Raising a lower bound with T1 and T2 operators, a few at a time: 4 electrons in 4 orbitals of thiirane with its C2–H6 and C2–H7 bonds stretched to 2.65 Å

Thiirane (C₂H₄S, SMILES C1CS1, with its heavy atoms numbered from the left), with its C2–H6 and C2–H7 bonds stretched from 1.08 to 2.65 Å. We keep 4 electrons in 4 localized RHF/6-31G orbitals, and freeze the other 28. Filled in the mean field: 1 = sp(C2), 2 = σ(H6–C2–H7). Empty: 3 = σ*(H6–C2–H7), 4 = p(C2).

Let a_p and b_p remove an up and a down electron from orbital p, and E_pq = a_p†a_q + b_p†b_q. Then H = Σ h_pq E_pq + ½ Σ (pq|rs) (E_pq E_rs − δ_qr E_ps) is defined by these rounded integrals, with h_pq = h_qp and (pq|rs) = (qp|rs) = (rs|pq). Any others are set to zero. That can drop small repulsion integrals, apart from their mean field, which we add to h. With that and the rounding, this H is only a model of the active space. Energies are in millihartree.
h11 = −1593, h22 = −1093, h33 = −1073, h44 = −1219, h13 = 150, h24 = −122
(11|11) = 538, (11|22) = 268, (11|33) = 290, (11|44) = 462, (22|22) = 313, (22|33) = 329, (22|44) = 263, (33|33) = 358, (33|44) = 273, (44|44) = 490
(12|12) = 45, (13|13) = 69, (14|14) = 68, (23|23) = 170, (24|24) = 59, (34|34) = 49
(11|13) = −125, (11|24) = 88, (22|13) = 22, (22|24) = −28, (33|13) = 18, (33|24) = −36, (44|13) = −92, (44|24) = 95
(12|14) = 26, (12|23) = 69, (12|34) = −43, (13|24) = −54, (14|23) = −15, (14|34) = −17, (23|34) = −80

E₀ is the lowest energy of this finite-basis H for N↑ = 2 up and N↓ = 2 down electrons. Write u_p = a_p†a_p and d_p = b_p†b_p for the occupations. ⟨H⟩ is linear in the moments, the expectation values of normal-ordered products, which make up the reduced density matrices (RDMs). As H is real, we can take the state to be real, so that a product and its adjoint have the same moment. We also average every state over exchanging up and down, so that ⟨d1⟩ = ⟨u1⟩ and so on. Minimizing ⟨H⟩ over all values of the moments that meet a chosen set of necessary conditions is a semidefinite program, and gives a lower bound (the variational 2-RDM method, or bootstrap).

The N-representability conditions that we impose are:
- Sum rules: ⟨(N↑ − 2)X⟩ = ⟨(N↓ − 2)X⟩ = 0, where X is 1, a_p†a_q or b_p†b_q.
- The square O†O has ⟨O†O⟩ ≥ 0 for every real combination O of the operators in a chosen basis, so that their moment matrix ⟨A†B⟩ is positive semidefinite. It has a block for each way of changing N↑ and N↓, up to exchanging them: a†a (with b†b and 1), a†b, aa, ba, a†a†, a†b†, a and a†. Complete blocks give the P (pair), Q (hole pair) and G (particle–hole) conditions.

For a cubic operator O, the three-body terms cancel in the anticommutator {O†, O} = O†O + OO†, which we take as its square. So ⟨{O†, O}⟩ ≥ 0 is one more condition on the same moments (Erdahl). Cubic operators in the basis get blocks of their own, with entries ⟨{A†, B}⟩. The blocks are a†aa (with b†ba) and b†aa, which if complete give the T2 condition, and aaa and baa, which give T1.

This H is small enough to diagonalize, so we do that first. To make a trial state, we take the main kets of the exact lowest state, and optimize and round their amplitudes. This trial state, which we don't normalize, gives an upper bound. In its kets, pq creates the singlet pair a_p†b_q† + a_q†b_p†, and pp creates a_p†b_p†.
ψ = 500|11 22⟩ − 387|11 33⟩ + 79|13 24⟩ − 71|22 44⟩ − 56|11 24⟩ + 53|33 44⟩ − 34|13 22⟩ + 32|14 23⟩ + 8|11 44⟩ + 5|24 33⟩
Its energy is U ≈ −3705.582, and its correlation energy, counted from its first ket, is 167. The orbitals hold 1.91, 1.24, 0.75 and 0.09 electrons, each rounded separately. By the gap we mean U minus the lower bound, and by a gain or loss a rise or fall of the lower bound. We also use E₀ to judge our progress and decide when to stop.

We start with every linear and quadratic operator in the basis. The bound is then −3708.238.

At each step we look for single operators or small groups that would rule out the current minimizer, and shortlist them, mainly by cheap estimates that use ψ. We try each candidate by solving again, and keep the one that raises the bound most per operator. Those that we show or work through are picked afterwards: the winner, and a sample that favours large gains and violations. Choices are made before rounding, and ties or very near ties are broken arbitrarily. Gains, losses and computed bounds follow from the rounded gaps, so a very small gain or loss shows as zero. Moments, matrix entries, weights and other diagnostics are each rounded from unrounded values, so they can disagree in the last digits, or show as zero when small. Numbers are computed in floating point unless they are called proved. Proved bounds are rounded outwards, and the windows between them come from the printed numbers, as do percentages. By the minimizer we mean the optimal moments, taken near their analytic centre if they aren't unique.

The dual solution is a certificate: it writes ⟨H⟩ as the bound plus nonnegative terms, such as weighted squares. A term's slack is its value in ψ, so the slacks add up to the gap and show where the bound, or ψ, falls short. In a tight certificate, an operator's square can therefore have a large weight only if the operator nearly annihilates ψ. A certificate's split into squares isn't unique, so squares that we quote in different places can come from different splits. If a square averages to −v at the minimizer, forcing it up to zero should raise the bound by about kv²/2, where k is its stiffness. A new operator often gains more than that, since it allows other squares too. One extra solve gives the stiffness of every square: 1/k = gᵀ(∇²Φ)⁻¹g, where g is the gradient of that average with respect to the independent moments, and Φ = −μ Σ log det is the interior-point solver's barrier, summed over the blocks and scalar inequalities, at the central path's point with μ = gap/200.

Step 1. The gap is 2.656. We try 22 candidates, and show 7.
Slack in each block or other part of the certificate, leaving out any that rounds to zero: a†a 1.38, a†b 0.39, aa 0.09, ba 0.28, a†a† 0.09, a†b† 0.43.
(a) The minimizer has ⟨u2d3⟩ = 0.037 (0.010 in ψ) and ⟨a2†b3†b4a3⟩ = 0.017 (−0.002 in ψ; coefficient −320 in ⟨H⟩, counting every term with this moment). For A = b1†a2a1, B = b3†a3a2, C = b2†a4a2 and D = b4†a4a2,
⟨{A†, A}⟩ = ⟨u1⟩ + ⟨u1u2⟩ − ⟨u1d1⟩ − ⟨u1d2⟩ = 0.005
⟨{A†, B}⟩ = ⟨a1†b3†b1a3⟩ = 0.018, ⟨{B†, B}⟩ = ⟨u3⟩ + ⟨u2u3⟩ − ⟨u2d3⟩ − ⟨u3d3⟩ = 0.020
⟨{A†, C}⟩ = ⟨a1†b2†b1a4⟩ = 0.003, ⟨{B†, C}⟩ = −⟨a2†b3†b4a3⟩ = −0.017, ⟨{C†, C}⟩ = ⟨u2⟩ + ⟨u2u4⟩ − ⟨u2d2⟩ − ⟨u2d4⟩ = 0.038
⟨{A†, D}⟩ = ⟨a1†b4†b1a4⟩ = −0.006, ⟨{B†, D}⟩ = −⟨a3†b4†b3a4⟩ = −0.008, ⟨{C†, D}⟩ = ⟨a2†a4⟩ − ⟨d2a2†a4⟩ − ⟨d4a2†a4⟩ = −0.018, ⟨{D†, D}⟩ = ⟨u4⟩ + ⟨u2u4⟩ − ⟨u2d4⟩ − ⟨u4d4⟩ = 0.012
So O = A − B − 0.6C − 0.5D has ⟨{O†, O}⟩ = −0.031, against 0.0029 in ψ.
Adding b1†a2a1, b2†a4a2, b3†a3a2 and b4†a4a2 would give the enlarged matrix the lowest eigenvalue −0.011, whose eigenvector's square has stiffness 8200, which suggests a gain of 0.50. They gain 0.588.
(b) The minimizer has ⟨u1d2⟩ = 0.620 (0.601 in ψ) and ⟨u2d3⟩ = 0.037 (0.010 in ψ). For A = b1†a2a1 and B = b3†a3a2,
⟨{A†, A}⟩ = ⟨u1⟩ + ⟨u1u2⟩ − ⟨u1d1⟩ − ⟨u1d2⟩ = 0.005
⟨{A†, B}⟩ = ⟨a1†b3†b1a3⟩ = 0.018, ⟨{B†, B}⟩ = ⟨u3⟩ + ⟨u2u3⟩ − ⟨u2d3⟩ − ⟨u3d3⟩ = 0.020
So O = A − 0.6B has ⟨{O†, O}⟩ = −0.0094, against 0.00043 in ψ.
Adding b1†a2a1 and b3†a3a2 would give eigenvalue −0.0067 and stiffness 9600, so we expect 0.22. They gain 0.185, though neither helps alone.
Gains from other candidates: b1†a2a1, b2†a4a2 and b3†a3a2 → 0.279; b3a2a1, b3a4a1 and b1a4a3 → 0.251; b4a2a1, b2a4a1, b1a4a2 and b3a4a2 → 0.444; b2a3a1, b3a4a1 and b1a4a3 → 0.279; b3a4a1 and b1a4a3 → 0.185.
We keep b1†a2a1, b2†a4a2, b3†a3a2 and b4†a4a2. The new certificate has b3†a3a2 in the square of b1†a2a1 − 0.95 b3†a3a2 − 0.81 b4†a4a2 − 0.49 b2†a4a2, with weight 31.

Step 2. The gap is 2.068. We try 22 candidates, and show 9.
Terms with most slack, taking at most one from each block: the square of a3†a4 + b3†b4 − 0.83 a2†a3 − 0.83 b2†b3 + … with weight 57 has 0.5; the square of a1†b1† − 0.26 a1†b3† − 0.26 a3†b1† + 0.15 a4†b4† + … with weight 166 has 0.33.
The minimizer has ⟨u3⟩ = 0.364 (0.375 in ψ) and ⟨a1†a3⟩ = −0.048 (−0.054 in ψ; coefficient 600 in ⟨H⟩). For A = b3†a4a1, B = b1†a4a1 and C = b2†a4a2,
⟨{A†, A}⟩ = ⟨u3⟩ + ⟨u1u4⟩ − ⟨u1d3⟩ − ⟨u3d4⟩ = 0.006
⟨{A†, B}⟩ = ⟨a1†a3⟩ − ⟨d1a1†a3⟩ − ⟨d4a1†a3⟩ = 0.0120, ⟨{B†, B}⟩ = ⟨u1⟩ + ⟨u1u4⟩ − ⟨u1d1⟩ − ⟨u1d4⟩ = 0.021
⟨{A†, C}⟩ = −⟨a1†b2†b3a2⟩ = 0.0015, ⟨{B†, C}⟩ = −⟨a1†b2†b1a2⟩ = −0.012, ⟨{C†, C}⟩ = ⟨u2⟩ + ⟨u2u4⟩ − ⟨u2d2⟩ − ⟨u2d4⟩ = 0.009
So O = A − 0.8B − 0.7C has ⟨{O†, O}⟩ = −0.011, against 0.0053 in ψ.
Adding b1†a4a1 and b3†a4a1 would give eigenvalue −0.0055 and stiffness 13000, so we expect 0.20. They gain 0.357, and separately they gain 0.044 and 0.088.
Other candidates:
add | lowest eigenvector of the enlarged matrix | eigenvalue −v | eigenvector's square in ψ | k | kv²/2 | gain
b1†a3a2 | 0.7 b1†a3a2 + 0.5 b3†a3a2 + 0.4 b2†a4a2 − 0.2 b1†a2a1 + … | −0.00088 | 0.0038 | 13000 | 0.005 | 0.008
b2†a3a1 | 0.9 b4†a4a2 + 0.4 b2†a4a2 + 0.3 b3†a3a2 − 0.06 b2†a3a1 + … | −0.00074 | 0.00022 | 39000 | 0.011 | 0.017
b2†a3a1, b3†a4a1 | 0.9 b3†a4a1 − 0.3 b2†a4a2 + 0.3 b4†a4a2 − 0.2 b3†a3a2 + … | −0.0057 | 0.0030 | 21000 | 0.34 | 0.527
b3†a2a1, b3†a4a1 | 0.9 b3†a4a1 − 0.3 b2†a4a2 + 0.3 b4†a4a2 − 0.2 b3†a3a2 + … | −0.0069 | 0.0030 | 19000 | 0.45 | 0.632
b3†a4a1 | 0.8 b4†a4a2 + 0.5 b3†a4a1 + 0.3 b1†a2a1 + 0.07 b2†a4a2 + … | −0.0022 | 0.0019 | 22000 | 0.053 | 0.088
b4†a3a1 | 0.9 b4†a4a2 + 0.4 b1†a2a1 − 0.2 b3†a3a2 − 0.08 b4†a3a1 + … | −0.00038 | 0.0015 | 14000 | 0.001 | 0.000
b2a3a1, b1a3a2, b3a3a2 | 0.7 b3a3a2 − 0.5 b1a3a2 + 0.5 b2a3a1 | −0.0050 | 0.0024 | 12000 | 0.15 | 0.144
b2a4a1, b1a4a2, b3a4a2 | 0.9 b1a4a2 − 0.3 b2a4a1 − 0.3 b3a4a2 | −0.0060 | 0.0024 | 12000 | 0.22 | 0.148
We keep b3†a2a1 and b3†a4a1. To see why b3†a4a1 and b3†a2a1 go together, note that b3†a4a1|11 24⟩ = b3†a2a1|11 22⟩. These kets have amplitudes −56 and 500 in ψ, so they cancel in b3†a4a1 + 0.11 b3†a2a1. Its square averages to 0.000012 in ψ, against 0.0074 for b3†a4a1 alone. The new certificate has b3†a2a1 in the square of b3†a4a1 + 0.25 b4†a4a2 − 0.21 b2†a4a2 + 0.13 b3†a2a1 + …, with weight 137, and its cross terms with b3†a2a1 supply −37 of the coefficient −144 of ⟨d3a2†a4⟩ in ⟨H⟩.

Step 3. The gap is 1.436. We try 22 candidates, and show 6.
The minimizer has ⟨u2⟩ = 0.626 (0.620 in ψ) and ⟨u2d4⟩ = 0.0354 (0.0383 in ψ). For A = b4a2a1, B = b2a4a1 and C = b2a3a2,
⟨{A†, A}⟩ = 1 − ⟨u1⟩ − ⟨u2⟩ − ⟨u4⟩ + ⟨u1u2⟩ + ⟨u1d4⟩ + ⟨u2d4⟩ = 0.0143
⟨{A†, B}⟩ = ⟨a2†b4†b2a4⟩ = 0.0219, ⟨{B†, B}⟩ = 1 − ⟨u1⟩ − ⟨u2⟩ − ⟨u4⟩ + ⟨u1u4⟩ + ⟨u1d2⟩ + ⟨u2d4⟩ = 0.0298
⟨{A†, C}⟩ = −⟨a1†b4†b2a3⟩ = −0.0022, ⟨{B†, C}⟩ = ⟨a1†a4†a3a2⟩ = −0.0004, ⟨{C†, C}⟩ = 1 − 2⟨u2⟩ − ⟨u3⟩ + ⟨u2u3⟩ + ⟨u2d2⟩ + ⟨u2d3⟩ = 0.002
So O = A − 0.7B + 0.5C has ⟨{O†, O}⟩ = −0.0032, against 0.00051 in ψ.
Adding b4a2a1, b2a4a1 and b2a3a2 would give eigenvalue −0.0018 and stiffness 2400, so we expect 0.004. They gain 0.009, though none of them helps alone.
Other candidates:
add | eigenvector | −v | in ψ | k | kv²/2 | gain
b1†a3a2, b4†a3a1 | 0.6 b1†a3a2 + 0.5 b3†a3a2 + 0.4 b1†a2a1 − 0.3 b4†a4a2 + … | −0.0044 | 0.0020 | 9800 | 0.095 | 0.210
b1†a4a3 | 0.9 b3†a4a1 + 0.5 b4†a4a2 + 0.2 b3†a3a2 − 0.03 b1†a4a3 + … | −0.00013 | 0.00067 | 320000 | 0.003 | 0.012
b1†a4a3, b4†a3a1 | 0.8 b3†a3a2 + 0.4 b1†a2a1 − 0.3 b4†a4a2 + 0.2 b4†a3a1 + … | −0.0063 | 0.00045 | 16000 | 0.32 | 0.367
b4†a3a1 | 0.8 b3†a4a1 − 0.5 b3†a3a2 + 0.3 b4†a4a2 − 0.1 b4†a3a1 + … | −0.0017 | 0.0036 | 34000 | 0.049 | 0.129
b1a2a1, b3a4a1, b4a4a2 | b3a4a1 − 0.2 b4a4a2 − 0.1 b1a2a1 | −0.0023 | 0.0029 | 18000 | 0.048 | 0.075
We keep b1†a4a3 and b4†a3a1. Note that (b3†a3a2)†|13 24⟩ = (b1†a4a3)†|11 22⟩. These kets have amplitudes 79 and 500 in ψ, so they cancel in the adjoint of b3†a3a2 − 0.16 b1†a4a3. Its square averages to 0.014 in ψ, against 0.031 for b3†a3a2 alone. The new certificate has b1†a4a3 in the square of b3†a3a2 + 0.52 b1†a2a1 − 0.4 b4†a4a2 − 0.2 b1†a4a3 + …, with weight 50.

Step 4. The gap is 1.069. We try 22 candidates, and show 9.
Slack by part: a†a 0.34, a†b 0.14, ba 0.19, a†b† 0.28, b†aa 0.12.
Terms with most slack: the square of u3 + d3 + 0.99 u2 − 1.99 + … with weight 50 has 0.17; the square of a1†b1† − 0.37 a1†b3† − 0.37 a3†b1† + 0.13 a4†b4† + … with weight 186 has 0.17; the square of a1†b4 + 0.23 a3†b2 − 0.14 a4†b1 − 0.11 a2†b3 + … with weight 56 has 0.13.
(a) The minimizer has ⟨u1d2⟩ = 0.610 (0.601 in ψ) and ⟨u2a1†a3⟩ = −0.043 (−0.049 in ψ; coefficient −188 in ⟨H⟩). For A = b1†a2a1, B = b1†a3a2, C = b3†a3a2 and D = b1†a4a3,
⟨{A†, A}⟩ = ⟨u1⟩ + ⟨u1u2⟩ − ⟨u1d1⟩ − ⟨u1d2⟩ = 0.00862
⟨{A†, B}⟩ = ⟨d1a1†a3⟩ − ⟨u2a1†a3⟩ = −0.00621, ⟨{B†, B}⟩ = ⟨u1⟩ − ⟨u1d2⟩ − ⟨u1d3⟩ + ⟨u2u3⟩ = 0.00900
⟨{A†, C}⟩ = ⟨a1†b3†b1a3⟩ = 0.01533, ⟨{B†, C}⟩ = ⟨a1†a3⟩ − ⟨d2a1†a3⟩ − ⟨d3a1†a3⟩ = −0.00949, ⟨{C†, C}⟩ = ⟨u3⟩ + ⟨u2u3⟩ − ⟨u2d3⟩ − ⟨u3d3⟩ = 0.02933
⟨{A†, D}⟩ = ⟨a1†a2†a4a3⟩ = 0.0508, ⟨{B†, D}⟩ = ⟨d1a2†a4⟩ − ⟨u3a2†a4⟩ = −0.0629, ⟨{C†, D}⟩ = ⟨a1†b2†b4a3⟩ = 0.1016, ⟨{D†, D}⟩ = ⟨u1⟩ − ⟨u1d3⟩ − ⟨u1d4⟩ + ⟨u3u4⟩ = 0.603
So O = A + 0.6B − 0.6C + 0.08D has ⟨{O†, O}⟩ = −0.00040, against 0.00048 in ψ.
Adding b1†a3a2 would give eigenvalue −0.0021 and stiffness 57000, so we expect 0.13. It gains 0.229.
(b) The minimizer has ⟨u2⟩ = 0.627 (0.620 in ψ) and ⟨u2d4⟩ = 0.032 (0.038 in ψ). For A = b2a4a3 and B = b4a3a2,
⟨{A†, A}⟩ = 1 − ⟨u2⟩ − ⟨u3⟩ − ⟨u4⟩ + ⟨u2d3⟩ + ⟨u2d4⟩ + ⟨u3u4⟩ = 0.0172
⟨{A†, B}⟩ = −⟨a2†b4†b2a4⟩ = −0.0260, ⟨{B†, B}⟩ = 1 − ⟨u2⟩ − ⟨u3⟩ − ⟨u4⟩ + ⟨u2u3⟩ + ⟨u2d4⟩ + ⟨u3d4⟩ = 0.0321
So O = A + 0.8B has ⟨{O†, O}⟩ = −0.0039, against 0.0015 in ψ.
Adding b4a3a2 and b2a4a3 would give eigenvalue −0.0024 and stiffness 2200, so we expect 0.006. They gain 0.014, though neither helps alone.
Gains from other candidates: a2†a4a1, a2†a4a3 and b2†b4a1 → 0.002; u4a2, d4a2 and b4†b2a4 → 0.005; b1†a4a1 → 0.059; b2†a3a1 → 0.192; b2†a3a2 and b4†a4a3 → 0.041; b4a2a1, b1a3a1 and b2a4a1 → 0.048; b4a2a1 and b2a4a1 → 0.041.
We keep b1†a3a2, which takes two electrons from σ(H6–C2–H7) and σ*(H6–C2–H7) and puts one into sp(C2). The new certificate has b1†a3a2 in the square of b3†a3a2 − 0.92 b1†a3a2 + 0.81 b3†a4a1 + 0.65 b1†a2a1 + …, with weight 85, and its cross terms with b1†a3a2 supply −102 of the coefficient −500 of ⟨d1a1†a3⟩ in ⟨H⟩.

Step 5. The gap is 0.840. We try 16 candidates, and show 8.
(a) The minimizer has ⟨u2⟩ = 0.627 (0.620 in ψ) and ⟨u2d4⟩ = 0.034 (0.038 in ψ). For A = b4a2a1 and B = b2a4a1,
⟨{A†, A}⟩ = 1 − ⟨u1⟩ − ⟨u2⟩ − ⟨u4⟩ + ⟨u1u2⟩ + ⟨u1d4⟩ + ⟨u2d4⟩ = 0.013
⟨{A†, B}⟩ = ⟨a2†b4†b2a4⟩ = 0.028, ⟨{B†, B}⟩ = 1 − ⟨u1⟩ − ⟨u2⟩ − ⟨u4⟩ + ⟨u1u4⟩ + ⟨u1d2⟩ + ⟨u2d4⟩ = 0.033
So O = A − 0.7B has ⟨{O†, O}⟩ = −0.010, against 0.0010 in ψ.
Adding b4a2a1 and b2a4a1 would give eigenvalue −0.0073 and stiffness 6900, so we expect 0.18. They gain 0.100, though neither helps alone.
(b) The minimizer has ⟨u1d2⟩ = 0.609 (0.601 in ψ) and ⟨a2†b4†b2a4⟩ = 0.028 (0.024 in ψ; coefficient 118 in ⟨H⟩). For A = b2†a2a1 and B = b4†a4a1,
⟨{A†, A}⟩ = ⟨u2⟩ + ⟨u1u2⟩ − ⟨u1d2⟩ − ⟨u2d2⟩ = 0.0194
⟨{A†, B}⟩ = −⟨a2†b4†b2a4⟩ = −0.0282, ⟨{B†, B}⟩ = ⟨u4⟩ + ⟨u1u4⟩ − ⟨u1d4⟩ − ⟨u4d4⟩ = 0.033
So O = A + 0.8B has ⟨{O†, O}⟩ = −0.0046, against 0.0015 in ψ.
Adding b2†a2a1 and b4†a4a1 would give eigenvalue −0.0028 and stiffness 2900, so we expect 0.011. They gain 0.019, though neither helps alone.
Gains from other candidates: a2†a4a1, b2†b4a1 and b3†b4a2 → 0.041; u4a2, d4a2 and b4†b2a4 → 0.028; b2†a3a1 → 0.189; b2†a3a2 and b4†a4a3 → 0.100; b3†a4a3 → 0.102; b4a3a2 and b2a4a3 → 0.019.
We keep b2†a3a1, which takes two electrons from sp(C2) and σ*(H6–C2–H7) and puts one into σ(H6–C2–H7). Note that b2†a3a1|11 33⟩ = −b3†a2a1|11 22⟩. These kets have amplitudes −387 and 500 in ψ, so they cancel in b2†a3a1 − 0.77 b3†a2a1. Its square averages to 0.0064 in ψ, against 0.36 for b2†a3a1 alone. The new certificate has b2†a3a1 in the square of b3†a3a2 − 0.36 b2†a3a1 − 0.34 b1†a3a2 + 0.31 b1†a2a1 + 0.16 b3†a2a1 + …, with weight 186, and its cross terms with b2†a3a1 supply 175 of the coefficient 276 of ⟨a1†b3†b2a2⟩ in ⟨H⟩.

Step 6. The gap is 0.651. We try 15 candidates, and show 8.
Terms with most slack: the square of b4a4 + 0.53 b4a2 + 0.53 b2a4 − 0.39 b3a3 + … with weight 168 has 0.14; the square of a1†b1† + 0.27 a2†b2† + 0.23 a3†b3† + 0.15 a4†b4† + … with weight 221 has 0.09.
add | eigenvector | −v | in ψ | k | kv²/2 | gain
a2†a4a1, a2†a4a3, b2†b4a1 | 0.8 b2†b4a1 − 0.6 a2†a4a1 + 0.03 a2†a4a3 | −0.0025 | 0.0024 | 6500 | 0.020 | 0.011
a2†a4a1, b2†b4a1 | 0.8 b2†b4a1 − 0.6 a2†a4a1 | −0.0018 | 0.0035 | 6400 | 0.010 | 0.005
a2†a4a1, b2†b4a1, b2†b4a3 | 0.8 b2†b4a1 − 0.6 a2†a4a1 − 0.03 b2†b4a3 | −0.0025 | 0.0023 | 6800 | 0.021 | 0.011
u4a2, d4a2, b4†b2a4 | 0.6 b4†b2a4 + 0.6 u4a2 − 0.6 d4a2 | −0.0046 | 0.0049 | 1800 | 0.019 | 0.010
b2†a2a1, b4†a4a1 | 0.8 b2†a2a1 + 0.6 b4†a4a1 | −0.0030 | 0.00080 | 2700 | 0.012 | 0.014
b2†a3a2, b4†a4a3 | 0.8 b4†a4a3 − 0.6 b2†a3a2 | −0.0070 | 0.00065 | 3900 | 0.10 | 0.050
b3†a4a3 | 0.6 b2†a4a2 − 0.5 b3†a4a3 − 0.4 b1†a2a1 + 0.3 b4†a4a2 + … | −0.0013 | 0.00010 | 71000 | 0.060 | 0.109
b4a2a1, b2a4a1 | 0.8 b4a2a1 − 0.6 b2a4a1 | −0.0070 | 0.00065 | 3900 | 0.10 | 0.050
We keep b3†a4a3, which takes two electrons from σ*(H6–C2–H7) and p(C2) and puts one into σ*(H6–C2–H7). The new certificate has b3†a4a3 in the square of b2†a4a2 − 0.95 b3†a4a3 + 0.94 b1†a3a2 − 0.32 b1†a2a1 + …, with weight 133, and its cross terms with b3†a4a3 supply 254 of the coefficient 340 of ⟨a2†b3†b2a3⟩ in ⟨H⟩.

Step 7. The gap is 0.542. We try 16 candidates, and show 7.
Slack by part: a†a 0.20, a†b 0.04, ba 0.15, a†b† 0.06, b†aa 0.09.
(a) The minimizer has ⟨a2†b4†b2a4⟩ = 0.0278 (0.0243 in ψ; coefficient 118 in ⟨H⟩) and ⟨u3d4⟩ = 0.027 (0.023 in ψ). For A = b4†a4a3 and B = b2†a3a2,
⟨{A†, A}⟩ = ⟨u4⟩ + ⟨u3u4⟩ − ⟨u3d4⟩ − ⟨u4d4⟩ = 0.013
⟨{A†, B}⟩ = ⟨a2†b4†b2a4⟩ = 0.0278, ⟨{B†, B}⟩ = ⟨u2⟩ + ⟨u2u3⟩ − ⟨u2d2⟩ − ⟨u2d3⟩ = 0.034
So O = A − 0.7B has ⟨{O†, O}⟩ = −0.0093, against 0.0010 in ψ.
Adding b2†a3a2 and b4†a4a3 would give eigenvalue −0.0062 and stiffness 3400, so we expect 0.065. They gain 0.049, though neither helps alone.
(b) The minimizer has ⟨u1d2⟩ = 0.610 (0.601 in ψ) and ⟨a2†b4†b2a4⟩ = 0.0278 (0.0243 in ψ; coefficient 118 in ⟨H⟩). For A = b2†b4a1, B = a2†a4a1 and C = b2†b4a3,
⟨{A†, A}⟩ = ⟨u2⟩ − ⟨u1d2⟩ + ⟨u1d4⟩ − ⟨u2u4⟩ = 0.0178
⟨{A†, B}⟩ = ⟨a2†b4†b2a4⟩ = 0.0278, ⟨{B†, B}⟩ = ⟨u2⟩ − ⟨u1u2⟩ + ⟨u1u4⟩ − ⟨u2u4⟩ = 0.0390
⟨{A†, C}⟩ = −⟨d2a1†a3⟩ + ⟨d4a1†a3⟩ = 0.026, ⟨{B†, C}⟩ = 0, ⟨{C†, C}⟩ = ⟨u2⟩ − ⟨u2u4⟩ − ⟨u2d3⟩ + ⟨u3d4⟩ = 0.62
So O = A − 0.7B − 0.04C has ⟨{O†, O}⟩ = −0.0031, against 0.0034 in ψ.
Adding a2†a4a1, b2†b4a1 and b2†b4a3 would give eigenvalue −0.0021 and stiffness 6300, so we expect 0.014. They gain 0.011, though none of them helps alone.
(c) The minimizer has ⟨u2⟩ = 0.628 (0.620 in ψ) and ⟨u2d4⟩ = 0.034 (0.038 in ψ). For A = b4a2a1 and B = b2a4a1,
⟨{A†, A}⟩ = 1 − ⟨u1⟩ − ⟨u2⟩ − ⟨u4⟩ + ⟨u1u2⟩ + ⟨u1d4⟩ + ⟨u2d4⟩ = 0.013
⟨{A†, B}⟩ = ⟨a2†b4†b2a4⟩ = 0.0278, ⟨{B†, B}⟩ = 1 − ⟨u1⟩ − ⟨u2⟩ − ⟨u4⟩ + ⟨u1u4⟩ + ⟨u1d2⟩ + ⟨u2d4⟩ = 0.034
So O = A − 0.7B has ⟨{O†, O}⟩ = −0.0093, against 0.0010 in ψ.
Adding b4a2a1 and b2a4a1 would give eigenvalue −0.0062 and stiffness 3400, so we expect 0.065. They gain 0.049, though neither helps alone.
Gains from other candidates: u4a2, d4a2 and b4†b2a4 → 0.008; b1†a4a1 → 0.019; b2†a2a1 and b4†a4a1 → 0.015; b4a3a2 and b2a4a3 → 0.015.
We keep b2†a3a2 and b4†a4a3.

Step 8. The gap is 0.493. We try 17 candidates, and show 10.
add | eigenvector | −v | in ψ | k | kv²/2 | gain
b1†a3a1 | 0.7 b4†a4a3 − 0.6 b2†a3a2 − 0.4 b1†a3a1 | −0.00041 | 0.000091 | 68000 | 0.006 | 0.006
b1†a4a1 | 0.6 b3†a4a1 − 0.5 b3†a4a3 − 0.4 b3†a3a2 − 0.3 b1†a4a1 + … | −0.00021 | 0.00022 | 100000 | 0.002 | 0.012
b1†a4a2, b2†a4a3, b3†a4a2, b4†a2a1, b4†a3a2 | 0.6 b4†a4a3 + 0.5 b4†a3a2 + 0.5 b2†a3a2 + 0.4 b3†a4a2 + … | −0.0017 | 0.00023 | 220000 | 0.32 | 0.294
b1†a4a2, b3†a4a2, b4†a2a1, b4†a3a2 | 0.6 b4†a4a3 + 0.6 b4†a3a2 + 0.5 b2†a3a2 + 0.1 b3†a4a2 + … | −0.0014 | 0.00009 | 210000 | 0.21 | 0.219
b2†a4a3 | 0.9 b4†a4a3 − 0.5 b2†a3a2 + 0.04 b2†a4a3 | −0.00072 | 0.000046 | 99000 | 0.026 | 0.013
b3†a3a1 | 0.8 b4†a4a3 − 0.5 b2†a3a2 + 0.3 b3†a3a1 | −0.00047 | 0.00036 | 100000 | 0.011 | 0.009
b3†a4a2 | 0.9 b4†a4a3 − 0.5 b2†a3a2 + 0.05 b3†a4a2 | −0.00076 | 0.000059 | 96000 | 0.028 | 0.014
b4†a2a1 | 0.8 b4†a4a3 − 0.6 b2†a3a2 + 0.03 b4†a2a1 | −0.00023 | 0.00051 | 93000 | 0.002 | 0.004
b4†a4a1 | 0.8 b4†a4a3 − 0.5 b2†a3a2 − 0.1 b4†a4a1 | −0.00049 | 0.00033 | 97000 | 0.012 | 0.008
b4a2a1, b1a3a1, b3a3a1, b4a4a1, b4a4a3 | 0.9 b4a2a1 + 0.5 b4a4a1 − 0.1 b3a3a1 − 0.09 b4a4a3 + … | −0.0012 | 0.00013 | 260000 | 0.19 | 0.077
We keep b1†a4a2, b2†a4a3, b3†a4a2, b4†a2a1 and b4†a3a2. Note that (b3†a4a2)†|11 33⟩ = −(b2†a4a3)†|11 22⟩. These kets have amplitudes −387 and 500 in ψ, so they cancel in the adjoint of b3†a4a2 − 0.77 b2†a4a3. Its square averages to 0.0037 in ψ, against 0.36 for b3†a4a2 alone. The new certificate has b2†a4a3 in the square of b4†a3a2 + 0.79 b2†a3a2 + 0.53 b4†a4a3 + 0.45 b3†a4a2 − 0.22 b2†a4a3 + …, with weight 146, and its cross terms with b2†a4a3 supply −51 of the coefficient −112 of ⟨d2a2†a4⟩ in ⟨H⟩.

Step 9. The gap is 0.199. We try 12 candidates, and show 6.
Slack by part: a†a 0.047, ba 0.048, a†b† 0.044, b†aa 0.060.
add | eigenvector | −v | in ψ | k | kv²/2 | gain
b1†a3a1, b2†a2a1, b4†a4a1 | 0.6 b1†a3a1 − 0.4 b2†a2a1 + 0.3 b2†a3a2 − 0.3 b4†a4a1 + … | −0.00072 | 0.000039 | 73000 | 0.019 | 0.045
b1†a3a1, b3†a3a1, b4†a4a1 | 0.6 b1†a3a1 − 0.4 b3†a3a1 + 0.3 b2†a3a2 − 0.3 b4†a4a3 + … | −0.00074 | 0.000026 | 92000 | 0.025 | 0.049
b1†a4a1 | 0.5 b2†a3a1 − 0.4 b1†a2a1 + 0.4 b1†a4a1 + 0.4 b4†a4a2 + … | −0.00051 | 0.000021 | 43000 | 0.006 | 0.038
b2†a2a1 | 0.8 b2†a3a2 − 0.5 b4†a4a3 + 0.2 b3†a4a2 − 0.1 b2†a2a1 + … | −0.000057 | 0.0000040 | 360000 | 0.001 | 0.003
b3†a3a1 | 0.7 b2†a3a2 − 0.6 b4†a4a3 − 0.2 b3†a3a1 − 0.2 b4†a3a2 + … | −0.00010 | 0.000049 | 270000 | 0.001 | 0.002
b4a2a1, b2a4a1, b1a4a2 | 0.6 b4a2a1 − 0.6 b2a4a1 + 0.6 b1a4a2 | −0.000018 | 0.0000014 | 110000 | <0.001 | 0.000
We keep b1†a4a1, which takes two electrons from sp(C2) and p(C2) and puts one into sp(C2).

With 19 operators added, the bound is −3705.743 and the gap is 0.161. We stop here, because little is left to gain in this way.

To judge what completing one block would gain, we can add up kv²/2 over the negative eigenvectors that it would have at the last minimizer:
block | lowest eigenvalue | Σ kv²/2 | gain
a†aa | −0.00072 | 0.10 | 0.117
b†aa | −0.00044 | 0.022 | 0.034
aaa | 0 | 0 | 0.000
baa | −0.00044 | 0.022 | 0.034
Completing every cubic block would leave a gap of 0.044.

To see which of the first 8 choices still matter, we take each out of the final basis in turn:
operators | gain when added | loss if removed now
b1†a2a1, b2†a4a2, b3†a3a2, b4†a4a2 | 0.588 | 1.466
b3†a2a1, b3†a4a1 | 0.632 | 0.470
b1†a4a3, b4†a3a1 | 0.367 | 0.658
b1†a3a2 | 0.229 | 0.120
b2†a3a1 | 0.189 | 0.139
b3†a4a3 | 0.109 | 0.064
b2†a3a2, b4†a4a3 | 0.049 | 0.362
b1†a4a2, b2†a4a3, b3†a4a2, b4†a2a1, b4†a3a2 | 0.294 | 0.320

Call an orbital full if it holds over 1.5 electrons in ψ, empty if under 0.5, and otherwise half-full. This is what the bound loses when a whole class of operators is taken out of the basis, leaving aside the constant and any linear operators:
takes electrons from | puts them into | operators | loss
full, half-full | full | 1 | 0.255
empty, full | full | 1 | 0.038
half-full, half-full | full | 1 | 0.120
empty, half-full | full | 2 | 0.714
full, half-full | half-full | 2 | 0.267
half-full, half-full | half-full | 2 | 0.764
empty, half-full | half-full | 4 | 1.018
empty, full | half-full | 1 | 0.282
full, half-full | empty | 2 | 0.942
half-full, half-full | empty | 1 | 0.210
empty, half-full | empty | 2 | 0.535

The sum-of-squares certificate for the conditions that we chose, rounded to rational numbers and verified in exact arithmetic, proves E₀ ≥ −3705.744. These are some of its main squares:
weight | operator | slack
175 | b4a4 + 0.65 b3a3 + 0.48 b2a2 + 0.15 b1a1 + … | 0.022
224 | b3†a4a1 + 0.57 b1†a2a1 + 0.44 b4†a4a2 − 0.33 b1†a3a2 + … | 0.004
182 | b3†a3a2 − 0.4 b1†a3a2 + 0.29 b1†a2a1 − 0.25 b2†a3a1 + … | 0.010
145 | b4†a3a2 + 0.77 b2†a3a2 + 0.56 b4†a4a3 + 0.48 b3†a4a2 + … | 0.034
105 | b1†a2a1 − 0.59 b4†a4a2 − 0.31 b1†a3a2 − 0.29 b2†a3a1 + … | 0.002
75 | b3†a4a3 + 0.93 b4†a4a2 − 0.88 b2†a4a2 − 0.66 b1†a3a2 + … | 0.001
Since b3†a4a1 takes an electron from the nearly empty p(C2), and its adjoint puts an electron into the nearly full sp(C2), both nearly annihilate ψ, and its square averages to only 0.0074 there.

With the trial state, we have proved −3705.744 ≤ E₀ ≤ −3705.582, a window of 0.162, or 0.10% of ψ's correlation energy. Our earlier diagonalization gave E₀ ≈ −3705.626, so the lower bound is off by 0.118 and the upper by 0.044.